Effective mass along ∇x from the ground state's density, in a face-centred cubic lattice with space group F4̄3m

In the infinite continuum, H = −∇² + (∇²√ρ)/√ρ has ground state √ρ, where

ρ = 1 + 0.6 C₁ − 0.4 C₂ − 0.08 C₃
C₁ = cos x cos y cos z
C₂ = sin x sin y sin z
C₃ = cos 2x + cos 2y + cos 2z

For small k along ∇x the lowest band is φ|k|². Bound φ = m/m*, which is also a mean-field condensate's superfluid fraction at this density.

Bounds are rounded outwards (lower ones down, upper ones up). Percentages come from the printed numbers.

For periodic u, the state √ρ exp(iκ(x + u)) has energy κ²J, where J = ⟨ρ|∇(x + u)|²⟩ is a mean over the cell. The best u is exact to order κ², so φ = min J. Subdividing the cell proves 0.15 ≤ ρ ≤ 1.65, so φ ≥ 0.15. By Cauchy–Schwarz, any conserved current also gives a lower bound. A uniform one gives φ ≥ 1/⟨1/ρ⟩ ≥ 0.88, and straight streamlines (Leggett) the mean of each line's harmonic mean, φ ≥ 0.91. At fixed x, ρ averages to 1 − 0.08 cos 2x, so the best u(x) gives the harmonic mean of that, φ ≤ 0.997.

Any u has a residual r = ∇·ρ∇(x + u), and correcting it would lower J by exactly ⟨r (−∇·ρ∇)⁻¹ r⟩. Replacing ρ there by its extremes puts the minimum between J − R/0.15 and J − R/1.65, where R = ⟨r (−∇²)⁻¹ r⟩. These twelve waves are needed, with −∇²f = tf:

wave | t | mean square
f₁ = cos x sin y sin z | 3 | 1/8
f₂ = sin x cos y cos z | 3 | 1/8
f₃ = sin 2x | 4 | 1/2
f₄ = sin 2x cos 2y + sin 2x cos 2z | 8 | 1/2
f₅ = sin 2y sin 2z | 8 | 1/4
f₆ = cos 3x sin y sin z | 11 | 1/8
f₇ = sin 3x cos y cos z | 11 | 1/8
f₈ = cos x sin 3y sin z + cos x sin y sin 3z | 11 | 1/4
f₉ = sin x cos 3y cos z + sin x cos y cos 3z | 11 | 1/4
f₁₀ = cos 2x sin 2y sin 2z | 12 | 1/8
f₁₁ = sin 2x cos 2y cos 2z | 12 | 1/8
f₁₂ = sin 4x | 16 | 1/2

∇x·∇C₁ = −f₂, ∇x·∇C₂ = f₁ and ∇x·∇C₃ = −2 f₃. So u = 0 has r = −0.4 f₁ − 0.6 f₂ + 0.16 f₃ and R = 0.4²×(1/8)/3 + 0.6²×(1/8)/3 + 0.16²×(1/2)/4 ≈ 0.02487, giving 0.834 ≤ φ ≤ 0.985, which gains nothing from below. Next vary u in f₁, f₂ and f₃.

−∇·(C₁∇f₁) = (1/2) f₅ + (3/4) f₁₀
−∇·(C₂∇f₁) = (1/4) f₃ − (1/2) f₄ + (3/4) f₁₁
−∇·(C₃∇f₁) = −(1/2) f₁ + (5/2) f₆ + (5/2) f₈
−∇·(C₁∇f₂) = (1/4) f₃ + (1/2) f₄ + (3/4) f₁₁
−∇·(C₂∇f₂) = (1/2) f₅ − (3/4) f₁₀
−∇·(C₃∇f₂) = (1/2) f₂ + (5/2) f₇ + (5/2) f₉
−∇·(C₁∇f₃) = f₂ + 3 f₇
−∇·(C₂∇f₃) = f₁ − 3 f₆
−∇·(C₃∇f₃) = 4 f₄ + 4 f₁₂

With coefficients c₁, c₂ and c₃, J = 1 + 0.1 c₁ + 0.15 c₂ − 0.16 c₃ + 0.38 c₁² − 0.1 c₁c₃ + 0.37 c₂² + 0.15 c₂c₃ + 2 c₃². Near its minimum, u = −0.13 f₁ − 0.21 f₂ + 0.04 f₃ has J ≈ 0.97430 and
r = 0.0112 f₁ − 0.0024 f₂ + 0.0185 f₃ + 0.1018 f₄ − 0.003 f₅ − 0.074 f₆ − 0.114 f₇ − 0.026 f₈ − 0.042 f₉ + 0.1215 f₁₀ + 0.0555 f₁₁ + 0.0128 f₁₂.
Then R ≈ 0.00115 (its largest parts being 56% from f₄, 13% from f₁₀ and 13% from f₇), so 0.9666 ≤ φ ≤ 0.9737. The best u has the symmetry of ∇x·∇ρ, and all such waves up to a cutoff give:

symmetrized waves in u | J ≤ | φ ≥ | φ ≤ | width/(1 − φ) | time
3 with t ≤ 4 | 0.9743 | 0.9665 | 0.9736 | 26% | 5 ms
9 with t ≤ 11 | 0.9732 | 0.9709 | 0.9730 | 7.7% | 0.9 ms
23 with t ≤ 24 | 0.97272 | 0.97256 | 0.97270 | 0.51% | 2 ms
53 with t ≤ 44 | 0.972681 | 0.972668 | 0.972680 | 0.044% | 8 ms
125 with t ≤ 83 | 0.97267700 | 0.97267631 | 0.97267694 | 0.0023% | 3 ms

So 1.02809058 ≤ m*/m ≤ 1.02809125. Second order in ρ − 1 gives 1 − 0.02487, which is provably too high, by about 9.0% of 1 − φ.

Changing the modulation gives:

ρ | second order | certified φ
1 + 0.3 C₁ − 0.2 C₂ − 0.04 C₃ | 0.9938 | [0.9936, 0.9937]
1 − 0.3 C₁ + 0.2 C₂ + 0.04 C₃ | 0.9938 | [0.9938, 0.9939]
1 − 0.4 C₂ − 0.08 C₃ | 0.9901 | [0.9905, 0.9906]
1 + 0.6 C₁ − 0.08 C₃ | 0.9818 | [0.9791, 0.9792]
1 + 0.6 C₁ − 0.4 C₂ | 0.9783 | [0.9775, 0.9776]